Two-electron density-matrix bounds for PCl₂, (5e, 5o)

The model geometry is C2v, with these bond lengths in Å: each P–Cl 2.05. Angle: Cl1–P–Cl2 102°. H is the Coulomb Hamiltonian of 5 electrons in the 5 natural orbitals of a ²B₁ CASSCF/cc-pVDZ solution, with 22 inner orbitals (10 a₁, 2 a₂, 3 b₁, 7 b₂) kept full. This finite model is defined by its integrals in double precision, and its lower bounds say nothing about the continuum.

Orbitals (C2v labels; main atomic weights; outer means beyond the valence shells):
1 (b₂): σ(P–Cl); Cl 3p 71%, P 3p 27%
2 (a₁): on P; P 3s 63%, P 3p 29%
3 (b₁): P 3pπ
4 (b₂): σ*(P–Cl); P 3p 61%, Cl 3p 20%, non-valence 15%
5 (a₁): partly outer

The determinant Φ with occupations |22100⟩ and unpaired spins up lies at −1259.7665 hartree. E is H's lowest doublet eigenvalue, in millihartree (mEh) from there, and −E will be called the correlation energy. How closely does each positivity condition bound E, and what does it forbid?

Energy bounds are rounded outwards (lower ones down, upper ones up). The gaps and percentages that follow come from the printed numbers, and are rounded up where marked ≤ and down where marked ≥.

⟨H⟩ is linear in the one- and two-electron density matrices (the moments), so its minimum under conditions that every state obeys is a lower bound, here certified in interval arithmetic. The minimizing moments are called the optimum. With annihilators a, occupations n = a†a and their total N, ⟨B†B⟩ ≥ 0 for any linear combination B of monomials aa (D), a†a† (Q) or a†a (G). For aaa (T1) or a†aa (T2), the three-electron terms cancel in ⟨B†B + BB†⟩ ≥ 0. With S_z = S = 1/2, the sum rules are ⟨X(N↑ − 3)⟩ = ⟨X(N↓ − 2)⟩ = ⟨XS₊⟩ = 0 for X = 1 or a†a. They fix 3 ↑↑, 6 ↑↓ and 1 ↓↓ electron pairs, and 1, 6 and 3 hole pairs. The 153 distinct moments fill blocks of these sizes.
operators | A₁ | A₂ | B₁ | B₂
D, Q, ΔS_z = 0 | 9 | 4 | 4 | 8
D, Q, ΔS_z = ±1 | 2 | 2 | 2 | 4
G, ΔS_z = 0 | 18 | 8 | 8 | 16
G, ΔS_z = ±1 | 9 | 4 | 4 | 8
T1, ΔS_z = ±1/2 | 14 | 12 | 10 | 14
T1, ΔS_z = ±3/2 | 2 | 4 | 2 | 2
T2, ΔS_z = ±1/2 | 52 | 36 | 35 | 52
T2, ΔS_z = ±3/2 | 14 | 12 | 10 | 14

H couples Φ by V = 66 mEh to a function with occupations |21101⟩ that lies Δ = 622 above it, so those two alone reach about Δ/2 − √(V² + Δ²/4) = −6.9. Full CI (19 ²B₁ functions) gives a state Ψ with the leading weights |22100⟩ 0.970, |21101⟩ 0.011, |20120⟩ 0.011, |20102⟩ 0.0047, |11111⟩ 0.0014, |02120⟩ 0.0012 and occupations 1.996, 1.956, 1.000, 0.025, 0.022. Ψ proves E ≤ −26.4011 and is numerically exact, so a lower bound's gap to that is its own slack. Among cheaper upper bounds, CISD (14 functions) gives −26.296 and CISDT (18 functions) gives −26.359, with excitations counted by orbital occupations.

In the ladder, Pauli caps each spin orbital at one electron. An eigenvalue is the least value of a condition's mean square over B with coefficients of norm 1, and the last column has those below −10⁻⁵ of the next two conditions, at each optimum.
conditions | E ≥ | gap | gap over −E | seconds | eigenvalues
D | −774 | 747.5989 | 2832% | 0.02 | Q −1.5, G −3.8
D+Pauli | −386 | 359.5989 | 1362% | 0.02 | Q −0.97, G −2.1
DQ | −38.98 | 12.5789 | 48% | 0.03 | G −0.058, T1 −0.030
DG | −28.76 | 2.3589 | 8.9% | 0.04 | Q −0.010, T1 −0.0086
DQG | −27.166 | 0.7649 | 2.9% | 0.05 | T1 −0.0026, T2 −0.0040
DQG+T1 | −26.4183 | 0.0172 | 0.065% | 0.09 | T2 −0.00007
DQG+T2 | −26.4012 | 0.0001 | ≤ 0.00038% | 0.3 | –
DQG+T1+T2 | −26.4012 | 0.0001 | ≤ 0.00038% | 0.3 | –

D alone lets orbital 1 [σ(P–Cl)] hold 2.44 electrons, and Pauli closes 52% of the D gap.

The D+Pauli optimum violates Q, for example on orbital 1 [σ(P–Cl)]. For B = a†₁↑a†₁↓, B†B = (1−n₁↑)(1−n₁↓) = 1 − n₁↑ − n₁↓ + n₁↑n₁↓ has the mean 0.001 in Ψ, but −0.918 in that optimum. In all, Q closes 97% of the D+Pauli gap. Imposing this inequality alone gives E ≥ −276, or 32% of the gain from Q.

The DQ optimum violates G, for example on orbitals 2 [on P], 3 [P 3pπ] and 5 [partly outer]. Take B₁ = a†₅↑a₂↓ and B₂ = a†₃↑a₃↓.
rounded mean of | Ψ | DQ
B₁†B₁ = n₂↓(1−n₅↑) = n₂↓ − n₂↓n₅↑ | 0.972 | 0.970
B₂†B₂ = (1−n₃↑)n₃↓ = n₃↓ − n₃↑n₃↓ | 0.008 | 0.002
B₁†B₂ = a†₂↓a₅↑a†₃↑a₃↓ = −a†₂↓a†₃↑a₅↑a₃↓ | −0.086 | −0.106
In the last column the cross term's size exceeds the Cauchy–Schwarz limit √(0.970×0.002) = 0.044. For B = B₁ + 6B₂, ⟨B†B⟩ = 0.970 + 36×0.002 − 12×0.106 = −0.230, against 0.228 in Ψ. In all, G closes 94% of the DQ gap. Imposing this 2×2 block alone gives E ≥ −37.88, or 9.3% of the gain from G. All of G on these 3 orbitals gives E ≥ −35.88, or 26% of that gain.

The DG optimum violates Q, for example on orbitals 1 [σ(P–Cl)] and 4 [σ*(P–Cl)]. Take B₁ = a†₄↑a†₄↓ and B₂ = a†₁↑a†₁↓.
rounded mean of | Ψ | DG
B₁†B₁ = (1−n₄↑)(1−n₄↓) = 1 − n₄↑ − n₄↓ + n₄↑n₄↓ | 0.9864 | 0.9846
B₂†B₂ = (1−n₁↑)(1−n₁↓) = 1 − n₁↑ − n₁↓ + n₁↑n₁↓ | 0.0014 | 0.0005
B₁†B₂ = a₄↓a₄↑a†₁↑a†₁↓ = a†₁↑a†₁↓a₄↓a₄↑ | −0.0355 | −0.0582
In the last column the cross term's size exceeds the Cauchy–Schwarz limit √(0.9846×0.0005) = 0.0222. For B = B₁ + 11B₂, ⟨B†B⟩ = 0.9846 + 121×0.0005 − 22×0.0582 = −0.2353, against 0.3748 in Ψ. In all, Q closes 68% of the DG gap. Imposing this 2×2 block alone gives E ≥ −28.46, or 19% of the gain from Q. All of Q on these 2 orbitals gives E ≥ −28.273, or 31% of that gain.

The DQG optimum violates T1, for example on orbitals 2 [on P], 4 [σ*(P–Cl)] and 5 [partly outer]. Take B₁ = a₅↑a₄↓a₄↑ and B₂ = a₅↑a₂↓a₂↑ (braces are anticommutators).
rounded mean of | Ψ | DQG
{B₁†, B₁} = n₄↑n₄↓n₅↑ + (1−n₄↑)(1−n₄↓)(1−n₅↑) = 1 − n₄↑ − n₄↓ − n₅↑ + n₄↑n₄↓ + n₄↑n₅↑ + n₄↓n₅↑ | 0.9722 | 0.9752
{B₂†, B₂} = n₂↑n₂↓n₅↑ + (1−n₂↑)(1−n₂↓)(1−n₅↑) | 0.0107 | 0.0095
{B₁†, B₂} = [n₅↑ + (1−n₅↑)]a†₄↑a†₄↓a₂↓a₂↑ = a†₄↑a†₄↓a₂↓a₂↑ | −0.1014 | −0.1030
In the last column the cross term's size exceeds the Cauchy–Schwarz limit √(0.9752×0.0095) = 0.0963. For B = B₁ + 8B₂, ⟨B†B + BB†⟩ = 0.9752 + 64×0.0095 − 16×0.1030 = −0.0648, against 0.0346 in Ψ. In all, T1 closes 98% of the DQG gap. Imposing this 2×2 block alone gives E ≥ −27.066, or 13% of the gain from T1. All of T1 on these 3 orbitals gives E ≥ −26.946, or 29% of that gain.

The DQG optimum violates T2, for example on orbitals 2 [on P], 3 [P 3pπ] and 5 [partly outer]. Take B₁ = a†₃↓a₃↑a₂↑ and B₂ = a†₂↓a₅↑a₂↑.
rounded mean of | Ψ | DQG
{B₁†, B₁} = n₂↑n₃↑(1−n₃↓) + (1−n₂↑)(1−n₃↑)n₃↓ = n₃↓ + n₂↑n₃↑ − n₂↑n₃↓ − n₃↑n₃↓ | 0.9743 | 0.9764
{B₂†, B₂} = n₂↑(1−n₂↓)n₅↑ + (1−n₂↑)n₂↓(1−n₅↑) | 0.0080 | 0.0064
{B₁†, B₂} = −[n₂↑ + (1−n₂↑)]a†₂↓a†₃↑a₅↑a₃↓ = −a†₂↓a†₃↑a₅↑a₃↓ | −0.0858 | −0.0880
In the last column the cross term's size exceeds the Cauchy–Schwarz limit √(0.9764×0.0064) = 0.0791. For B = B₁ + 9B₂, ⟨B†B + BB†⟩ = 0.9764 + 81×0.0064 − 18×0.0880 = −0.0892, against 0.0779 in Ψ. In all, T2 closes 99.99% of the DQG gap. Imposing this 2×2 block alone gives E ≥ −27.057, or 14% of the gain from T2. All of T2 on these 3 orbitals gives E ≥ −26.934, or 30% of that gain.

The DQG+T1 optimum violates T2, for example on orbitals 1 [σ(P–Cl)], 2 [on P], 3 [P 3pπ], 4 [σ*(P–Cl)] and 5 [partly outer]. Take B₁ = a†₃↑a₄↓a₃↓, B₂ = a†₅↑a₄↓a₂↓, B₃ = a†₄↑a₅↓a₂↓ and B₄ = a†₄↑a₄↓a₁↓, with {B₁†, B₃} = 0.
rounded mean of | Ψ | DQG+T1
{B₁†, B₁} = (1−n₃↑)n₃↓n₄↓ + n₃↑(1−n₃↓)(1−n₄↓) = n₃↑ − n₃↑n₃↓ − n₃↑n₄↓ + n₃↓n₄↓ | 0.979581 | 0.979523
{B₂†, B₂} = n₂↓n₄↓(1−n₅↑) + (1−n₂↓)(1−n₄↓)n₅↑ | 0.013594 | 0.013598
{B₃†, B₃} = n₂↓(1−n₄↑)n₅↓ + (1−n₂↓)n₄↑(1−n₅↓) | 0.010685 | 0.010716
{B₄†, B₄} = n₁↓(1−n₄↑)n₄↓ + (1−n₁↓)n₄↑(1−n₄↓) | 0.000557 | 0.000541
{B₁†, B₂} = −[n₄↓ + (1−n₄↓)]a†₃↓a†₅↑a₃↑a₂↓ = −a†₃↓a†₅↑a₃↑a₂↓ | −0.085800 | −0.085836
{B₁†, B₄} = −[n₄↓ + (1−n₄↓)]a†₃↓a†₄↑a₃↑a₁↓ = −a†₃↓a†₄↑a₃↑a₁↓ | 0.012454 | 0.012737
{B₂†, B₃} = −[n₂↓ + (1−n₂↓)]a†₄↑a†₄↓a₅↓a₅↑ = −a†₄↑a†₄↓a₅↓a₅↑ | −0.007389 | −0.007406
{B₂†, B₄} = −[n₄↓ + (1−n₄↓)]a†₂↓a†₄↑a₅↑a₁↓ = −a†₂↓a†₄↑a₅↑a₁↓ | 0.000270 | 0.000298
{B₃†, B₄} = [(1−n₄↑) + n₄↑]a†₂↓a†₅↓a₄↓a₁↓ = a†₂↓a†₅↓a₄↓a₁↓ | −0.001394 | −0.001372
For B = B₁ + 9B₂ + 4B₃ − 18B₄, the last column gives ⟨B†B + BB†⟩ = 0.979523 + 81×0.013598 + 16×0.010716 + 324×0.000541 − 18×0.085836 − 36×0.012737 − 72×0.007406 − 324×0.000298 + 144×0.001372 = −0.008095, against 0.020627 in Ψ. In all, T2 closes 99.4% of the DQG+T1 gap. Imposing this 4×4 block alone gives E ≥ −26.4177, or 3.5% of the gain from T2.

The optima's moments, here and above, are uncertified. In this selection, n with no arrow counts both spins, and S is an orbital's spin.
rounded mean of | Ψ | DQG+T1+T2 | DQG+T1 | DQG | DQ
n₁ | 1.996 | 1.996 | 1.996 | 1.993 | 1.976
n₂ | 1.956 | 1.956 | 1.956 | 1.957 | 1.953
n₃ | 1.000 | 1.000 | 1.000 | 1.000 | 0.997
n₄ | 0.025 | 0.025 | 0.026 | 0.027 | 0.042
n₅ | 0.022 | 0.022 | 0.022 | 0.024 | 0.032
a†₄↑a†₄↓a₂↓a₂↑ | −0.101 | −0.101 | −0.102 | −0.103 | −0.115
a†₅↑a†₅↓a₂↓a₂↑ | −0.068 | −0.068 | −0.068 | −0.068 | −0.090
a†₄↑a†₄↓a₁↓a₁↑ | −0.035 | −0.035 | −0.036 | −0.039 | −0.105
S₂·S₃ | −0.006 | −0.006 | −0.006 | −0.005 | −0.003
S₃·S₅ | −0.006 | −0.006 | −0.006 | −0.006 | −0.005

So −26.4012 ≤ E ≤ −26.4011. CISD provably holds at least 26.296/27.166 ≥ 96.7% of the correlation energy by DQG, and 26.296/26.4012 ≥ 99.6% by DQG+T1+T2.